Uncertainty principles compared for a quadratic-plus-quartic potential in two dimensions

(a) A particle in two dimensions has H = −∇² + V with V = r⁴ + 4r² (ħ²/2m = 1). E₀ is its lowest energy with angular momentum ℓ = 1. Find which inequalities for the kinetic energy T bound E₀, and how well.
(b) As in (a), with ℓ = 2.
(c) As in (a), with ℓ = 3.

Bounds are rounded outwards (lower ones down, upper ones up). Gaps and percentages come from the rounded numbers as printed.

(a) Writing ψ = re^(iθ)f(r) makes f a radial function in 4 dimensions, with ∇²f = f″ + 3f′/r and weight r³.

The radial field r^q has divergence (q + 3)r^(q − 1), so Cauchy–Schwarz gives 4T⟨r^(2q)⟩ ≥ (q + 3)²⟨r^(q − 1)⟩². The power means ⟨r^k⟩^(1/k) grow with k.

Hardy, q = −1. T ≥ ⟨1/r²⟩, so H ≥ U = r⁴ + 4r² + 1/r², and
  r²(U − 21/5) = r⁶ + 4r⁴ − 21r²/5 + 1 = r²(r² − 1/2)² + 5(r² − 89/200)² + 79/8000 ≥ 0
gives E₀ ≥ 21/5 = 4.2.

Coulomb, q = 0. With s = 1/⟨1/r⟩, T ≥ 9/(4s²), while ⟨r⁴⟩ ≥ s⁴ and ⟨r²⟩ ≥ s². So ⟨H⟩ ≥ F = s⁴ + 4s² + 9/(4s²), and
  s²(F − 77/12) = s⁶ + 4s⁴ − 77s²/12 + 9/4 = s²(s² − 1/2)² + 5(s² − 2/3)² + 1/36 ≥ 0
gives E₀ ≥ 77/12 > 6.41.

Heisenberg, q = 1. With s = √⟨r²⟩, T ≥ 4/s², while ⟨r⁴⟩ ≥ s⁴ and ⟨r²⟩ = s². So ⟨H⟩ ≥ F = s⁴ + 4s² + 4/s², and
  s²(F − 35/4) = s⁶ + 4s⁴ − 35s²/4 + 4 = (s² − 5/6)²(s² + 17/3) + 7/108 ≥ 0
gives E₀ ≥ 35/4 = 8.75.

Upper bound. The mean energy of any trial state is at least E₀. The state f = e^(−ar²/2) has ⟨rⁿ⁺²⟩/⟨rⁿ⟩ = (n + 4)/(2a), and kinetic energy 2a. So ⟨H⟩ = 2a + 6/a² + 8/a, which has a minimum near a = 2.53, and a = 5/2 gives E₀ ≤ 5 + 24/25 + 16/5 = 229/25 = 9.16.

So 8.75 ≤ E₀ ≤ 9.16, a gap of 4.5% of the height above the bottom of the well. Numerically (uncertified) E₀ ≈ 9.147. On the same scale the lower bounds 4.20, 6.41 and 8.75 miss it by 54%, 30% and 4.3%, and the upper by 0.14%.

(b) Writing ψ = r²e^(2iθ)f(r) makes f a radial function in 6 dimensions, with ∇²f = f″ + 5f′/r and weight r⁵.

The radial field r^q has divergence (q + 5)r^(q − 1), so Cauchy–Schwarz gives 4T⟨r^(2q)⟩ ≥ (q + 5)²⟨r^(q − 1)⟩².

Hardy, q = −1. T ≥ 4⟨1/r²⟩, so H ≥ U = r⁴ + 4r² + 4/r², and
  r²(U − 35/4) = r⁶ + 4r⁴ − 35r²/4 + 4 = (r² − 5/6)²(r² + 17/3) + 7/108 ≥ 0
gives E₀ ≥ 35/4 = 8.75.

Coulomb, q = 0. With s = 1/⟨1/r⟩, T ≥ 25/(4s²), while ⟨r⁴⟩ ≥ s⁴ and ⟨r²⟩ ≥ s². So ⟨H⟩ ≥ F = s⁴ + 4s² + 25/(4s²), and
  s²(F − 56/5) = s⁶ + 4s⁴ − 56s²/5 + 25/4 = s²(s² − 1)² + 6(s² − 61/60)² + 29/600 ≥ 0
gives E₀ ≥ 56/5 = 11.2.

Heisenberg, q = 1. With s = √⟨r²⟩, T ≥ 9/s², while ⟨r⁴⟩ ≥ s⁴ and ⟨r²⟩ = s². So ⟨H⟩ ≥ F = s⁴ + 4s² + 9/s², and
  s²(F − 41/3) = s⁶ + 4s⁴ − 41s²/3 + 9 = s²(s² − 1)² + 6(s² − 11/9)² + 1/27 ≥ 0
gives E₀ ≥ 41/3 > 13.6666.

Upper bound. The state f = e^(−ar²/2) has ⟨rⁿ⁺²⟩/⟨rⁿ⟩ = (n + 6)/(2a), and kinetic energy 3a. So ⟨H⟩ = 3a + 12/a² + 12/a, which has a minimum near a = 2.65, and a = 8/3 gives E₀ ≤ 8 + 27/16 + 9/2 = 227/16 = 14.1875.

A more flexible state does better. Take f = (1 + 2r²/3)φ with φ = e^(−5r²/3), so that f′/φ = −20r³/9 − 2r. Averaging over the normalized φ², ⟨rⁿ⁺²⟩/⟨rⁿ⟩ = 3(n + 6)/20, so ⟨r²⟩ = 9/10, ⟨r⁴⟩ = 27/25, ⟨r⁶⟩ = 81/50 and ⟨r⁸⟩ = 729/250. Then
  norm = ⟨4r⁴/9 + 4r²/3 + 1⟩ = 12/25 + 6/5 + 1 = 67/25
  kinetic = ⟨400r⁶/81 + 80r⁴/9 + 4r²⟩ = 8 + 48/5 + 18/5 = 106/5
  potential = ⟨4r⁸/9 + 28r⁶/9 + 19r⁴/3 + 4r²⟩ = 162/125 + 126/25 + 171/25 + 18/5 = 2097/125
and E₀ ≤ (106/5 + 2097/125)/(67/25) = 4747/335 < 14.1702.

So 13.6666 ≤ E₀ ≤ 14.1702, a gap of 3.6% of the height above the bottom of the well. Numerically (uncertified) E₀ ≈ 14.16719. On the same scale the lower bounds 8.7500, 11.2000 and 13.6666 miss it by 38%, 21% and 3.5%, and the upper bounds 14.1875 and 14.1702 by 0.14% and 0.021%.

(c) Writing ψ = r³e^(3iθ)f(r) makes f a radial function in 8 dimensions, with ∇²f = f″ + 7f′/r and weight r⁷.

The radial field r^q has divergence (q + 7)r^(q − 1), so Cauchy–Schwarz gives 4T⟨r^(2q)⟩ ≥ (q + 7)²⟨r^(q − 1)⟩².

Hardy, q = −1. T ≥ 9⟨1/r²⟩, so H ≥ U = r⁴ + 4r² + 9/r², and
  r²(U − 41/3) = r⁶ + 4r⁴ − 41r²/3 + 9 = r²(r² − 1)² + 6(r² − 11/9)² + 1/27 ≥ 0
gives E₀ ≥ 41/3 > 13.666.

Coulomb, q = 0. With s = 1/⟨1/r⟩, T ≥ 49/(4s²), while ⟨r⁴⟩ ≥ s⁴ and ⟨r²⟩ ≥ s². So ⟨H⟩ ≥ F = s⁴ + 4s² + 49/(4s²), and
  s²(F − 65/4) = s⁶ + 4s⁴ − 65s²/4 + 49/4 = s²(s² − 3/2)² + 7(s² − 37/28)² + 3/112 ≥ 0
gives E₀ ≥ 65/4 = 16.25.

Heisenberg, q = 1. With s = √⟨r²⟩, T ≥ 16/s², while ⟨r⁴⟩ ≥ s⁴ and ⟨r²⟩ = s². So ⟨H⟩ ≥ F = s⁴ + 4s² + 16/s², and
  s²(F − 75/4) = s⁶ + 4s⁴ − 75s²/4 + 16 = (s² − 3/2)²(s² + 7) + 1/4 ≥ 0
gives E₀ ≥ 75/4 = 18.75.

Upper bound. The state f = e^(−ar²/2) has ⟨rⁿ⁺²⟩/⟨rⁿ⟩ = (n + 8)/(2a), and kinetic energy 4a. So ⟨H⟩ = 4a + 20/a² + 16/a, which has a minimum near a = 2.76, and a = 11/4 gives E₀ ≤ 11 + 320/121 + 64/11 = 2355/121 < 19.463.

So 18.750 ≤ E₀ ≤ 19.463, a gap of 3.7% of the height above the bottom of the well. Numerically (uncertified) E₀ ≈ 19.4357. On the same scale the lower bounds 13.666, 16.250 and 18.750 miss it by 30%, 16% and 3.5%, and the upper by 0.14%.